Frustrating spins 1/2 on a polyhedron of 14 triangles and 1 quadrilateral

All 10 sites have spin s = 1/2. H = Σ J Sᵢ·Sⱼ over 23 bonds:
J = 1 on 1–9, 2–9, 3–6, 4–6, 5–6, 5–7, 5–9, 6–10, 8–10, 9–10
J = −1 on 1–2, 3–4
J = x on 1–4, 1–5, 2–3, 2–10, 3–10, 4–5, 6–7, 6–8, 7–8, 7–9, 8–9
As x rises from 0, bound the first point x* at which the ground state's total spin changes.

Bounds are rounded outwards (lower ones down, upper ones up), and the intercepts and slopes of the states' lines are rounded up. Percentages come from the printed bounds.

Write H = A + xB. For x ≤ 0, Lieb–Mattis applies to the sublattices {1…5,10} and {6,7,8,9}, of spins 6×1/2 = 3 and 4×1/2 = 2, so S = 1. Let E be the lowest energy with S = 1, and F that of the other 5 sectors. Certified diagonalization (<0.1 s) gives, at x = 0:
S | multiplets | energy ≥ | slope ⟨B⟩ ≤
0 | 42 | −4.336 | 0.356
1 | 90 | −4.451 | 1.864
2 | 75 | −3.899 | 1.894
3 | 35 | −3.120 | 1.394
4 | 9 | −0.948 | 2.142
The one sector left out has energy ≥ 1.999.

Split B into solvable pieces, with S(…) summing spins:
  0.5 S(6,9)·S(7,8) ≥ −0.5×1×(1 + 1) = −1
  0.5 S(1,4,5)² ≥ 0.5×(1/2)×(3/2) = 0.375; likewise S(2,3,10)²
  0.25 S(6,7,8)² ≥ 0.25×(1/2)×(3/2) = 0.1875; likewise S(7,8,9)²
Pairs in several pieces get their full J: 2×0.5 = 1 on 6–7, 7–8 (and pairs equivalent by symmetry). Subtract the squares' s(s+1) terms, 4.5×0.75 = 3.375. So B ≥ −1 + 2×0.375 + 2×0.1875 − 3.375 = −3.25. By Weyl, F ≥ −4.336 − 3.25x while E's state at x = 0 gives E ≤ −4.45 + 1.864x, so x* ≥ 0.114/5.114 ≥ 0.0222.

E and F are concave, so they lie above their chords and below their states' lines ⟨A⟩ + x⟨B⟩. The spin holds while one of E's lines is under F's chords, and has changed once one of F's lines is under E's chords. A coarse scan first finds the spin changed at x = 0.5, so start there.
x = 0.5: E ≥ −4.053 with line −3.876 − 0.352x, and F ≥ −4.425 (S = 0) with line −4.036 − 0.776x.
  −4.45 + 1.864x minus F's chord is −0.114 at 0 and 0.907 at 0.5, so x* ≥ 0.5×0.114/1.021 ≥ 0.055.
  S = 0's line from x = 0, −4.335 + 0.356x, minus E's chord is 0.116 at 0 and −0.104 at 0.5, so x* ≤ 0.5×0.116/0.22 ≤ 0.27.
x = 0.2: E ≥ −4.148 with line −4.364 + 1.085x, and F ≥ −4.302 (S = 0) with line −4.293 − 0.044x.
  −4.45 + 1.864x minus F's chord is −0.114 at 0 and 0.2248 at 0.2, so x* ≥ 0.2×0.114/0.3388 ≥ 0.067.
  S = 0's line from x = 0, −4.335 + 0.356x, minus E's chord is 0.116 at 0 and −0.1158 at 0.2, so x* ≤ 0.2×0.116/0.2318 ≤ 0.101.
x = 0.08: E ≥ −4.312 with line −4.44 + 1.614x, and F ≥ −4.313 (S = 0) with line −4.329 + 0.211x.
  −4.44 + 1.614x minus F's chord is −0.104 at 0 and 0.00212 at 0.08, so x* ≥ 0.08×0.104/0.10612 ≥ 0.0784.
  −4.329 + 0.211x minus E's chord is 0.122 at 0 and −0.00012 at 0.08, so x* ≤ 0.08×0.122/0.12212 ≤ 0.0800.
x = 0.079: E ≥ −4.3127 with line −4.4404 + 1.6173x, and F ≥ −4.3125 (S = 0) with line −4.3292 + 0.2126x.
  [0, 0.079] is safe: at worst, at 0.079, −4.3126 < −4.3125.
  −4.4404 + 1.6173x minus F's chord is −0.0001333 at 0.079 and 0.001984 at 0.08, so x* ≥ 0.079 + 0.001×0.0001333/0.0021173 ≥ 0.07906.
  −4.3292 + 0.2126x minus E's chord is 0.0002954 at 0.079 and −0.000192 at 0.08, so x* ≤ 0.079 + 0.001×0.0002954/0.0004874 ≤ 0.07961.
x = 0.0793: E ≥ −4.3122 with line −4.4403 + 1.6162x, and F ≥ −4.3125 (S = 0) with line −4.3292 + 0.212x.
  −4.4404 + 1.6173x minus F's chord is −0.0001333 at 0.079 and 0.00035189 at 0.0793, so x* ≥ 0.079 + 0.0003×0.0001333/0.00048519 ≥ 0.07908.
  −4.3292 + 0.212x minus E's chord is 0.000248 at 0.079 and −0.0001884 at 0.0793, so x* ≤ 0.079 + 0.0003×0.000248/0.0004364 ≤ 0.07918.

So 0.07908 ≤ x* ≤ 0.07918. The width is 0.13% of the lower end, and Weyl's bound reached 28% of that end. To first order in x, S = 0 would cross at (−4.336 + 4.451)/(1.864 − 0.356) ≈ 0.0763. Classical spins start to cant near 0.153. Further diagonalization finds a ground state with S = 0 at x = 0.0794, 0.5, 1, 1.5, 2, 3, 5 and 10.